Order of two Bloch levels at H in a body-centred cubic lattice with space group I4₁32

A particle in the infinite continuum has H = −∇² + V, with

V = −0.4 C₁
C₁ = sin(x + y) + sin(x − y) + cyclic

Lengths are in units of a/2π and energies of (2πħ/a)²/2m, for a cube of side a. Reciprocal vectors G = (h, j, l) have integer entries with h + j + l even, and |G|² = h² + j² + l².

At Bloch vector k = (1, 0, 0), sector A is even under (x, y, z) → (−x, −y + π, z), and odd under (−z + π/2, −y + π/2, −x + π/2). Sector B is even under (−x, −y + π, z) and (−z + π/2, y + 3π/2, x + π/2). Bound their lowest levels, E_A and E_B, and Δ = E_B − E_A. “+ cyclic” adds the two images, under x → y → z → x, of all the terms before it in its sum.

Bounds are rounded outwards (lower ones down, upper ones up). Percentages, and bounds on Δ for this V, come from the printed numbers.

Term by term V ≥ −(0.4×6) = −2.4, and subdividing the cell proves V ≥ v = −1.21.

Sector A has symmetrized waves of kinetic energy 1, 3, 5, …, of which eight are needed.

function | kinetic energy t | mean square
f₁ = cos x − sin z | 1 | 1
f₂ = cos x sin y cos z − sin x cos y sin z | 3 | 1/4
f₃ = sin 2x cos y − sin y sin 2z | 5 | 1/2
f₄ = cos 2x sin z + cos x cos 2z | 5 | 1/2
f₅ = cos x cos 2y + cos 2y sin z | 5 | 1/2
f₆ = sin 2x sin 2y cos z − sin x sin 2y sin 2z | 9 | 1/4
f₇ = cos 2x cos 2y sin z − cos x cos 2y cos 2z | 9 | 1/4
f₈ = cos 2x sin y sin 2z + sin 2x cos y cos 2z | 9 | 1/4

C₁f₁ = −f₁ + 2 f₂ + f₃ + f₄
Vf₁ = 0.4 f₁ − 0.8 f₂ − 0.4 f₃ − 0.4 f₄
C₁f₂ = (1/2) f₁ − (1/2) f₃ + (1/2) f₄ − (1/2) f₅ + (1/2) f₆ + (1/2) f₇ + (1/2) f₈
Vf₂ = −0.2 f₁ + 0.2 f₃ − 0.2 f₄ + 0.2 f₅ − 0.2 f₆ − 0.2 f₇ − 0.2 f₈

So f₁ has energy θ = 1 + 0.4 = 1.4, and squared couplings (after normalization) w₂ = 0.8²/4 = 0.16, w₃ = 0.4²/2 = 0.08 and w₄ = 0.4²/2 = 0.08. Orthogonal to f₁ and f₂, H ≥ t + v ≥ 5 − 1.21 = 3.79. So E = 1.24 is a lower bound if the Schur complement of H − E on f₁ and f₂ is nonnegative. Each other function lowers that by at most the product of its couplings over t + v − E, which leaves [[a, b], [b, c]], with
a = 0.16 − 0.16/2.55 ≥ 0.0972
c = 0.44 − 0.06/2.55 − 0.03/6.55 ≥ 0.4118
b = −0.2
As a > 0 and ac ≥ b², E_A ≥ 1.24. From above, f₁ + u f₂ has energy (1.4 − 0.4 u + 0.75 u²)/(1 + 0.25 u²), and u = 0.47 gives E_A ≤ 1.306.

Sector B starts at t = 1, 3, 5, …, of which eight are needed.

function | t | mean square
g₁ = cos x + sin z | 1 | 1
g₂ = cos x sin y cos z + sin x cos y sin z | 3 | 1/4
g₃ = sin 2x cos y + sin y sin 2z | 5 | 1/2
g₄ = cos 2x sin z − cos x cos 2z | 5 | 1/2
g₅ = cos x cos 2y − cos 2y sin z | 5 | 1/2
g₆ = sin 2x sin 2y cos z + sin x sin 2y sin 2z | 9 | 1/4
g₇ = cos 2x cos 2y sin z + cos x cos 2y cos 2z | 9 | 1/4
g₈ = cos 2x sin y sin 2z − sin 2x cos y cos 2z | 9 | 1/4

C₁g₁ = g₁ + 2 g₂ + g₃ + g₄
Vg₁ = −0.4 g₁ − 0.8 g₂ − 0.4 g₃ − 0.4 g₄
C₁g₂ = (1/2) g₁ + (1/2) g₃ − (1/2) g₄ − (1/2) g₅ + (1/2) g₆ − (1/2) g₇ + (1/2) g₈
Vg₂ = −0.2 g₁ − 0.2 g₃ + 0.2 g₄ + 0.2 g₅ − 0.2 g₆ + 0.2 g₇ − 0.2 g₈

Here θ = 1 − 0.4 = 0.6, and w₂ = 0.8²/4 = 0.16, w₃ = 0.4²/2 = 0.08 and w₄ = 0.4²/2 = 0.08. Keeping g₁ and g₂, with E = 0.485 below 5 − 1.21:
a = 0.115 − 0.16/3.305 ≥ 0.0665
c = 0.62875 − 0.06/3.305 − 0.03/7.305 ≥ 0.6064
b = −0.2
As a > 0 and ac ≥ b², E_B ≥ 0.485. From above, g₁ + u g₂ has energy (0.6 − 0.4 u + 0.75 u²)/(1 + 0.25 u²), and u = 0.32 gives E_B ≤ 0.536.

So far −0.821 ≤ Δ ≤ −0.704, which already puts B lower. Now let P project on a sector's n functions of least kinetic energy, listed above or not. Ritz's upper bound ignores the rest. Schur's lower bound keeps the couplings to them, but lowers V to −1.21 among them. Aronszajn's lowers W = V + 1.21 ≥ 0 to WP(PWP)⁻¹PW, and also bounds the second level, which Temple's inequality needs.

sector | n | Ritz (upper) | Schur | Aronszajn | Temple | (upper − best lower)/splitting | time
A | 1 | 1.40 | 1.10 | 1.14 | 0.92 | 34% | 4 ms
A | 5 | 1.2635 | 1.2615 | 1.2616 | 1.2559 | 0.25% | 4 ms
A | 12 | 1.261907 | 1.261853 | 1.261854 | 1.261568 | 0.0069% | 4 ms
A | 30 | 1.26185956 | 1.26185954 | 1.26185954 | 1.26185942 | 2.6×10⁻⁶% | 6 ms
B | 1 | 0.60 | 0.43 | 0.46 | 0.37 | 18% | 4 ms
B | 5 | 0.49879 | 0.49776 | 0.49781 | 0.49560 | 0.13% | 4 ms
B | 12 | 0.497933 | 0.497901 | 0.497901 | 0.497783 | 0.0042% | 4 ms
B | 30 | 0.49790402 | 0.49790400 | 0.49790400 | 0.49790396 | 2.6×10⁻⁶% | 6 ms

Hence −0.76395556 ≤ Δ ≤ −0.76395552, and B is lower. Among all the levels at this k (uncertified), E_A is shared by bands 4 to 6 and E_B is shared by bands 1 to 3.

First-order perturbation theory gives Δ = −0.8. Second order gives 1.4 − 0.16/2 − 0.16/4 ≈ 1.280 for A, which is provably too high, by about 2.4% of |Δ|. For B it gives 0.6 − 0.16/2 − 0.16/4 ≈ 0.480, which is provably too low, by about 2.3% of |Δ|.

With λV in place of V, second order predicts Δ ≈ −0.8 λ.

λ | predicted | certified Δ
−1 | 0.800 | [0.763, 0.764]
0.25 | −0.200 | [−0.200, −0.199]
0.5 | −0.400 | [−0.396, −0.395]
1 | −0.800 | [−0.764, −0.763]
2 | −1.60 | [−1.36, −1.35]
4 | −3.20 | [−1.99, −1.98]